Gap of a valence-bond solid of spins 3, 5/2 and 7/2

An infinite chain repeats the sites A, B, C, of spins 3, 5/2, 7/2. H = Σhᵢ has P(9/2) + (1/2)P(11/2) on AB, P(4) + (1/2)P(5) + (1/3)P(6) on BC and P(7/2) + (1/2)P(9/2) + (1/3)P(11/2) + (1/4)P(13/2) on CA, where P(J) projects two neighbours on total spin J. Bound the bulk gap Δ.

All bounds are rounded outwards (lower ones down, upper ones up). The percentage width comes from the printed bounds, as does the percentage after “at least”, which is rounded down.

The ground state Ω has n = 2, 3, 4 spin-½ singlets on AB, BC, CA, which caps J at 7/2, 3, 5/2, and is unique by the AKLT argument. With x = Sᵢ·Sᵢ₊₁:
AB: J = 1/2, 3/2, 5/2, 7/2, 9/2, 11/2 has x = −10, −17/2, −6, −5/2, 2, 15/2, so h = −(x + 10)(2x + 17)(x + 6)(2x + 5)(47x − 369)/4989600
BC: J = 1, 2, 3, 4, 5, 6 has x = −45/4, −37/4, −25/4, −9/4, 11/4, 35/4
CA: J = 1/2, 3/2, 5/2, 7/2, 9/2, 11/2, 13/2 has x = −27/2, −12, −19/2, −6, −3/2, 4, 21/2

Upper bounds. The single mode ΣuᵢSᵢᶻΩ is orthogonal to Ω. Sᵢᶻ raises a bond's total spin J by at most 1, so the bond costs K|uᵢ − uᵢ₊₁|², with K the product of the top J's probability, the mean squared matrix element and the first penalty. Correlations are ⟨SᵢᶻSⱼᶻ⟩ = (Sᵢ+1)(Sⱼ+1)/3 times −n/(n+2) for each bond between.
bond | J: probability | squared element | K | −n/(n+2)
AB | 1/2: 1/5, 3/2: 8/25, 5/2: 54/175, 7/2: 6/35 | 7/2 → 9/2: 55/54 | 11/63 | −1/2
BC | 1: 2/5, 2: 2/5, 3: 1/5 | 3 → 4: 165/112 | 33/112 | −3/5
CA | 1/2: 5/14, 3/2: 3/7, 5/2: 3/14 | 5/2 → 7/2: 44/21 | 22/49 | −2/3
For uᵢ = (−1)ⁱ a cell has energy 6479/1764 and squared norm 115/2, so Δ ≤ 0.0639. Multiplying uᵢ by 3, 4, 2 on A, B, C changes these to 53603/1764 and 2909/6, so Δ ≤ 0.0627. Optimizing a plane wave that alters Ω's matrix-product tensors on 1, 2 sites (35, 211 parameters, 0.3 s) gives Δ ≤ 0.0627, 0.0383 at a phase per cell of π. On 1 site, waves with Sᶻ = 0, 1, 2 give 0.0627, 0.0627, 0.160.

On three sites the penalized spins of the two bonds overlap by 6j symbols. The lowest sectors of h₁ + h₂ with several states in which both bonds can be penalized:
sites | total spin | bond spins | overlaps | least nonzero level
ABC | 3 | 9/2,11/2 × 4,5,6 | [[74√3/231,43√22/924,√910/924], [√195/77,√1430/924,√14/924]] | 0.3133
ABC | 4 | 9/2,11/2 × 4,5,6 | [[6√65/77,109√110/2772,5√70/396], [5√273/231,5√462/924,√6/132]] | 0.1250
ABC | 5 | 9/2,11/2 × 4,5,6 | [[29√210/924,√385/33,5√10/66], [5√6/22,5√11/66,√14/66]] | 0.02441
ABC | 6 | 9/2,11/2 × 4,5,6 | [[−√6/132,3√22/22,√210/33], [2√15/11,2√55/33,√21/33]] | 0.2663
BCA | 2 | 4,5 × 7/2,9/2 | [[17√15/105,√30/21], [8√10/105,√5/42]] | 0.2386
BCA | 3 | 4,5,6 × 7/2,9/2,11/2 | [[13√330/462,74√3/231,√195/77], [5√5/21,43√22/924,√1430/924], [√1001/231,√910/924,√14/924]] | 0.03413
BCA | 4 | 4,5,6 × 7/2,9/2,11/2,13/2 | [[−43√30/2310,179√15/1155,17√105/385,√42/66], [47√2145/3465,101√4290/13860,167√30030/180180,√3003/2574], [√1365/99,√2730/396,7√390/5148,√39/2574]] | 0.2156
BCA | 5 | 4,5,6 × 7/2,9/2,11/2,13/2 | [[−47√195/1155,19√210/2310,67√195/1430,9√91/286], [√1430/165,√385/30,√(88/585),√(7/858)], [√455/33,7√10/66,2√455/429,√39/429]] | 0.2572
CAB | 3 | 7/2,9/2,11/2 × 9/2,11/2 | [[2√110/33,4√286/231], [85/231,5√65/462], [5√65/462,1/77]] | 0.1649
CAB | 4 | 7/2,9/2,11/2,13/2 × 9/2,11/2 | [[38√78/693,4√910/231], [65√39/693,5√455/462], [277√273/18018,√65/143], [√2730/1287,√26/858]] | 0.02879
CAB | 5 | 7/2,9/2,11/2,13/2 × 9/2,11/2 | [[−√182/462,2√130/33], [20/33,5√35/66], [31√182/858,2√130/143], [√390/143,√546/858]] | 0.2392
CAB | 6 | 7/2,9/2,11/2,13/2 × 9/2,11/2 | [[−5√70/66,8√7/33], [5√2/33,10√5/33], [29√390/858,8√39/143], [2√546/143,√1365/429]] | 0.2637
Over all sectors, listed or not, the nonzero levels are at least 0.0244 on ABC; 0.0341 on BCA; 0.0287 on CAB. As H² ≥ Σ(hᵢ + hᵢ₊₁)² − Σhᵢ², and h² is at most its largest weight times h, H² ≥ γH holds with γ, set by AB, equal to 0.0287 + 0.0244 − 1, which is not positive.

Lower bounds. Let εₘ be the least nonzero level of m consecutive terms with open ends. Terms more than 1 apart commute, so their products are ≥ 0, and ‖h‖ ≤ 1. Squaring the block and adding its translates, as Knabe did, then gives Δ ≥ (mεₘ − 1)/(m − 1), which no length below makes positive. More flexibly, a semidefinite program makes Σᵢⱼhᵢhⱼ/(m − |i − j|) − γΣhᵢ/m + Y⊗1 − 1⊗Y ≥ 0 on the block, where Y acts on the excited states of m − 1 terms, within each total spin. Over all translates Y cancels and only distant products are missing, so H² ≥ γH and Δ ≥ γ.
m | largest matrix | εₘ ≥ | its total spin and sites | unknowns in Y | γ | seconds
2 | 6 | 0.0244 | 5, ABC | 9 | fails (≈ −0.68) | 0.1
3 | 34 | 0.0261 | 3/2, CABC | 252 | fails (≈ −0.10) | 0.8
4 | 198 | 0.0297 | 9/2, ABCAB | 8119 | 0.00795 | 129

What mattered at m = 4. Each version of that inequality is limited by a worst block state (uncertified), whose products at distance 0, 1, … add up to about the best γ, in units of its energy. With Y = 0 it has 14, 35, 36, 15% of its energy on successive terms, whereas Y forces equal shares, on average over where the block starts.
version | % of its energy in the leading parts of h | products by distance | γ
Y = 0 | CA(7/2): 30, BC(4): 29, AB(9/2): 23, AB(11/2): 6, the rest: 12 | 0.907, −1.187, 0.094, 0.008 | none
no products beyond distance 1 | AB(9/2): 21, BC(4): 21, CA(7/2): 20, CA(9/2): 14, the rest: 24 | 0.806, −1.068 | none
full | CA(7/2): 23, BC(4): 23, AB(9/2): 22, CA(9/2): 12, the rest: 20 | 0.8387, −0.9858, 0.1468, 0.0082 | 0.00795

So 0.00795 ≤ Δ ≤ 0.0383, a width of 79% of the upper bound. The bound from the best explicit u above is too high by at least 63%.